The order of the low levels of He₄H⁷⁺ (centred tetrahedron, R = 0.8 bohr)

Two electrons move in the continuum around fixed nuclei: He(1), He(2), He(3) and He(4) form a regular tetrahedron, at a distance R from H at its centre, where R = 0.8. In atomic units Ĥ = h₁ + h₂ + 1/r₁₂, with h = −∇²/2 − 1/r_H − 2/r_He(1) − 2/r_He(2) − 2/r_He(3) − 2/r_He(4). Energies omit the nuclear repulsion, 4·2/0.8 + 6·4/1.3064 ≈ 28.371. The point group is Td, with H at (0, 0, 0) and He(1) at (0.46, 0.46, 0.46) and the others placed by symmetry. Levels are numbered 1¹A₁, 2¹A₁, … in each sector. How much of their order can be proved?

Bounds are rounded outwards (lower ones down, upper ones up). Gaps come from the printed numbers.

The states of h below −2.18 are counted by the eigenvalues above 1 of its Birman–Schwinger kernel. Expanding that in 1925 Sturmians, with a bound on the rest, shows that eigenvalue number 27 is at most 0.955, so there are only 26: 4×a₁ + 5×t₂ + 2×e + t₁. Gaussian orbitals |i⟩ approximate those, and 2×t₂ + 2×a₁ + e more allow for correlation. Bounds on their residuals prove h ≥ Σ eᵢ|i⟩⟨i| − 2.18(1 − P), where P projects on all 36. These are the main ones used below, with their radius about the centre of charge, their mean inverse distance from each kind of centre (which shows where they sit) and their e:

orbital | √⟨r²⟩ | ⟨1/r_H⟩ | ⟨1/r_He(1)⟩ | e
1a₁ | 0.738 | 1.94 | 1.25 | −9.478
1t₂ | 0.997 | 1.20 | 1.20 | −6.924
2a₁ | 1.44 | 1.27 | 0.82 | −4.715
2t₂ | 1.38 | 0.87 | 0.85 | −4.278
1e | 1.5 | 0.79 | 0.75 | −3.931
3t₂ | 2.0 | 0.66 | 0.61 | −3.334
3a₁ | 2.1 | 0.76 | 0.67 | −2.871

Without repulsion a configuration has its bare energy, the sum of its e. A state with an electron outside P is only known to lie above −9.478 − 2.18 = −11.658, a ceiling on every bound from these orbitals. Bazley's projection restores part of the repulsion: by Cauchy–Schwarz, 1/r₁₂ is at least the operator that is (Q r₁₂ Q)⁻¹ on a set Q of configurations and 0 elsewhere, so that replacement lowers every level. Here Q holds all 1296 products, and the true Ĥ in the same space gives upper bounds (47 s). Each gap is relative to the level's distance below the one-electron ion at −9.477.

level | leading configuration (uncertified) | its bare energy | lower | upper | gap
1¹A₁ | (1a₁)² 98% | −9.478 − 9.478 = −18.956 | −17.740 | −17.688 | 0.63%
1³T₂ | 1a₁ 1t₂ over 99% | −9.478 − 6.924 = −16.402 | −15.559 | −15.546 | 0.21%
1¹T₂ | 1a₁ 1t₂ 97% | −9.478 − 6.924 = −16.402 | −15.252 | −15.187 | 1.1%
1³A₁ | 1a₁ 2a₁ 98% | −9.478 − 4.715 = −14.193 | −13.468 | −13.455 | 0.33%
2¹A₁ | 1a₁ 2a₁ 94% | −9.478 − 4.715 = −14.193 | −13.318 | −13.261 | 1.5%
2¹T₂ | 1a₁ 2t₂ 66% | −9.478 − 4.278 = −13.756 | −13.088 | −13.065 | 0.64%
1¹E | (1t₂)² 88% | −6.924 − 6.924 = −13.848 | −13.078 | −13.065 | 0.36%
1³T₁ | (1t₂)² over 99% | −6.924 − 6.924 = −13.848 | −13.066 | −13.053 | 0.36%
2³T₂ | 1a₁ 2t₂ 98% | −9.478 − 4.278 = −13.756 | −13.020 | −12.993 | 0.77%
3¹T₂ | (1t₂)² 64% | −6.924 − 6.924 = −13.848 | −12.727 | −12.624 | 3.3%
1³E | 1a₁ 1e 98% | −9.478 − 3.931 = −13.409 | −12.720 | −12.694 | 0.81%
3¹A₁ | (1t₂)² 94% | −6.924 − 6.924 = −13.848 | −12.688 | −12.584 | 3.3%
2¹E | 1a₁ 1e 86% | −9.478 − 3.931 = −13.409 | −12.653 | −12.599 | 1.7%
3³T₂ | 1a₁ 3t₂ 99% | −9.478 − 3.334 = −12.812 | −12.264 | −12.242 | 0.80%
4¹T₂ | 1a₁ 3t₂ 97% | −9.478 − 3.334 = −12.812 | −12.230 | −12.187 | 1.6%
2³A₁ | 1a₁ 3a₁ 94% | −9.478 − 2.871 = −12.349 | −11.805 | −11.771 | 1.5%
4¹A₁ | 1a₁ 3a₁ 93% | −9.478 − 2.871 = −12.349 | −11.753 | −11.682 | 3.2%

The same calculation puts every other level at −11.658 or above, so exactly 4·1 + 2·2 + 6·3 + 1·6 + 4·9 = 68 states lie lower, counting each level's spin and spatial degeneracy. The proved order is 1¹A₁ < 1³T₂ < 1¹T₂ < 1³A₁ < 2¹A₁ < {2¹T₂, 1¹E, 1³T₁} < 2³T₂ < {3¹T₂, 1³E, 3¹A₁, 2¹E} < 3³T₂ < 4¹T₂ < 2³A₁ < 4¹A₁, with chains of overlapping enclosures in braces. Within braces, 1³E lies below 3¹A₁ and 2¹E. Repulsion puts 1³E below 3¹A₁, although 1a₁ 1e starts 0.439 above (1t₂)².

Separate Temple–Lehmann bounds with correlated Gaussians narrow 1¹A₁ to [−17.6920630, −17.6919895], 1³T₂ to [−15.5473337, −15.5472428], 1¹T₂ to [−15.193528, −15.193268], 2¹A₁ to [−13.2697, −13.2669] and 3¹A₁ to [−12.6015, −12.5961]. That also proves that 3¹T₂ lies below 3¹A₁.

Where one configuration makes up at least half of both a triplet and a singlet of the same symmetry, the best of these enclosures test Hund's rule. The means are those of the pure configuration in each spin:

configuration | levels | ⟨r₁₂⟩ | ⟨1/r₁₂⟩ | singlet − triplet | lower level
1a₁ 1t₂ | 1³T₂, 1¹T₂ | 1.30, 0.998 | 0.872, 1.31 | [0.3537148, 0.3540657] | triplet
1a₁ 2a₁ | 1³A₁, 2¹A₁ | 1.52, 1.46 | 0.763, 1.02 | [0.1853, 0.2011] | triplet
1a₁ 2t₂ | 2³T₂, 2¹T₂ | 1.48, 1.44 | 0.786, 0.883 | [−0.095, −0.045] | singlet
1a₁ 1e | 1³E, 2¹E | 1.57, 1.55 | 0.738, 0.803 | [0.041, 0.121] | triplet
1a₁ 3t₂ | 3³T₂, 4¹T₂ | 2.05, 2.03 | 0.581, 0.648 | [0.012, 0.077] | triplet
1a₁ 3a₁ | 2³A₁, 4¹A₁ | 2.10, 2.08 | 0.597, 0.672 | [0.018, 0.123] | triplet